Cutting a C₉H₉ cation with one triangle into fragments: lower bounds in the extended Hubbard model

The neutral parent is C₉H₉, with the SMILES [CH2]C(=CC=C)C=C1C=C1. Its nine carbons, numbered in that order, have one π orbital each, and the nine bonds are 1–2–3–4–5, 6–7–8–9, 2–6 and 7–9. The Hamiltonian is H = −t Σ hᵢⱼ + U Σ nᵢ↑nᵢ↓ + V Σ (nᵢ − 1)(nⱼ − 1), where hᵢⱼ = Σσ (c†ᵢσ cⱼσ + h.c.) hops along a bond. Here t = 1, U = 3 and V = 0.5 on the bonds, so energies are in units of t.

We bound E₀, the lowest energy of this finite lattice model with eight π electrons, using interacting pieces of at most five atoms.

Bounds are rounded outwards (lower ones down, upper ones up). Gaps and percentages come from the printed numbers.

From above, the best determinant found, with Sᶻ = 1, gives −6.947 and a Lanczos vector of spin 1 over 15,876 determinants gives E₀ ≤ −7.524, with a hopping energy of −9.86. For a lower bound, put xᵢ = nᵢ − 1 and qᵢ = xᵢ²/2. Since Σxᵢ = −1, the on-site terms equal 3Σqᵢ − 1.5, and any multiple μ(Σxᵢ + 1) can be subtracted. If H is cut into pieces, E₀ is at least the sum of their lowest eigenvalues, each taken over all electron numbers N and spins S (Anderson's bound).

Start with the bonds. Each term is shared equally among those of the nine pieces that contain it. Here μ = −1.8, which leaves a constant of 0.3. Like pieces share a row.

piece | how many | N, S | energy ≥
−h₁₂ + 3q₁ + q₂ + 1.8x₁ + 0.6x₂ + 0.5x₁x₂ | 1 | 2, 0 | −1.551
−h₂₃ + q₂ + 1.5q₃ + 0.6x₂ + 0.9x₃ + 0.5x₂x₃ | 5 | 2, 0 | −1.676
−h₃₄ + 1.5(q₃ + q₄) + 0.9(x₃ + x₄) + 0.5x₃x₄ | 2 | 2, 0 | −1.562
−h₄₅ + 1.5q₄ + 3q₅ + 0.9x₄ + 1.8x₅ + 0.5x₄x₅ | 1 | 2, 0 | −1.389

So E₀ ≥ 0.3 − 1.551 − 5×1.676 − 2×1.562 − 1.389 = −14.144. The pieces' ground states disagree: ⟨q₃⟩ is 0.189 in {3, 4} but 0.208 in {2, 3} (the symmetry-averaged trial state has 0.129). Moving a little of a term to the piece where it contributes the higher energy raises the sum.

The next table tunes the shares, then adds a free-electron piece that spans the whole graph (its minimum is −Σ|one-electron levels|), and then lets overlapping pieces trade terms Sᵢ·Sⱼ, xᵢxⱼ and longer hops that cancel in the sum. Each entry has its own tuned μ. A piece that lies inside a larger one is dropped.

pieces | how many | atoms in each | equal | tuned | free piece | trades | gap/hopping energy | seconds
bonds | 9 | 2 | −13.993 | −13.827 | −9.814 | −9.814 | 23% | 0.5
stars (an atom and its neighbours) | 5 | 3–4 | −8.924 | −8.034 | −8.034 | −8.019 | 5.0% | 0.7
connected triples | 9 | 3 | −9.874 | −9.061 | −8.657 | −8.575 | 11% | 0.9
connected sets of four | 9 | 4 | −10.075 | −7.974 | −7.974 | −7.865 | 3.5% | 2.5
bonds with all their neighbours | 4 | 4–5 | −9.010 | −7.877 | −7.877 | −7.729 | 2.1% | 2.4

For the bonds with all their neighbours, the three steps remove 76%, 0% and 10% of the equal shares' gap.

Here is a whole certificate on the bonds with all their neighbours, with the shares from the column “tuned” rounded. Here μ = −0.59, which leaves a constant of −0.91. A piece's slack is its mean in the trial state less its bound.

piece | copies | N, S | energy ≥ | slack
−0.51h₁₂ − 0.48h₂₃ − 0.43h₂₆ − 0.09h₃₄ + 1.52q₁ + 1.42q₂ + 1.19q₃ + 0.14q₄ + 0.22q₆ + 0.3x₁ + 0.32x₂ + 0.22x₃ + 0.09x₄ + 0.1x₆ + 0.23x₁x₂ + 0.33x₂x₃ − 0.04x₂x₆ + 0.26x₃x₄ | 1 | 4, 0 | −1.156 | 0.096
−0.49h₁₂ − 0.36h₂₃ − 0.5h₂₆ − 0.1h₆₇ + 1.48q₁ + 1.46q₂ + 0.22q₃ + 1.01q₆ + 0.1q₇ + 0.29(x₁ + x₂) + 0.1x₃ + 0.16x₆ + 0.08x₇ + 0.27x₁x₂ + 0.15x₂x₃ + 0.17x₂x₆ + 0.18x₆x₇ | 1 | 4, 1 | −1.112 | 0.091
−0.16h₂₃ − 0.91h₃₄ − h₄₅ − 0.08q₂ + 1.59q₃ + 2.86q₄ + 3q₅ + 0.03x₂ + 0.27x₃ + 0.5x₄ + 0.59x₅ + 0.02x₂x₃ + 0.24x₃x₄ + 0.5x₄x₅ | 1 | 4, 0 | −1.755 | 0.092
−0.07h₂₆ − 0.9h₆₇ − (h₇₈ + h₇₉ + h₈₉) + 0.2q₂ + 1.77q₆ + 2.9q₇ + 3(q₈ + q₉) − 0.05x₂ + 0.33x₆ + 0.51x₇ + 0.59(x₈ + x₉) + 0.37x₂x₆ + 0.32x₆x₇ + 0.5(x₇x₈ + x₇x₉ + x₈x₉) | 1 | 4, 0 | −2.948 | 0.078

So E₀ ≥ −0.91 − 1.156 − 1.112 − 1.755 − 2.948 = −7.881. The slacks add up to 0.357, which is this certificate's gap, and 27% of that lies in the piece on {1, 2, 3, 4, 6}. The best entry in the table of all the cuts gives −7.729 ≤ E₀ ≤ −7.524.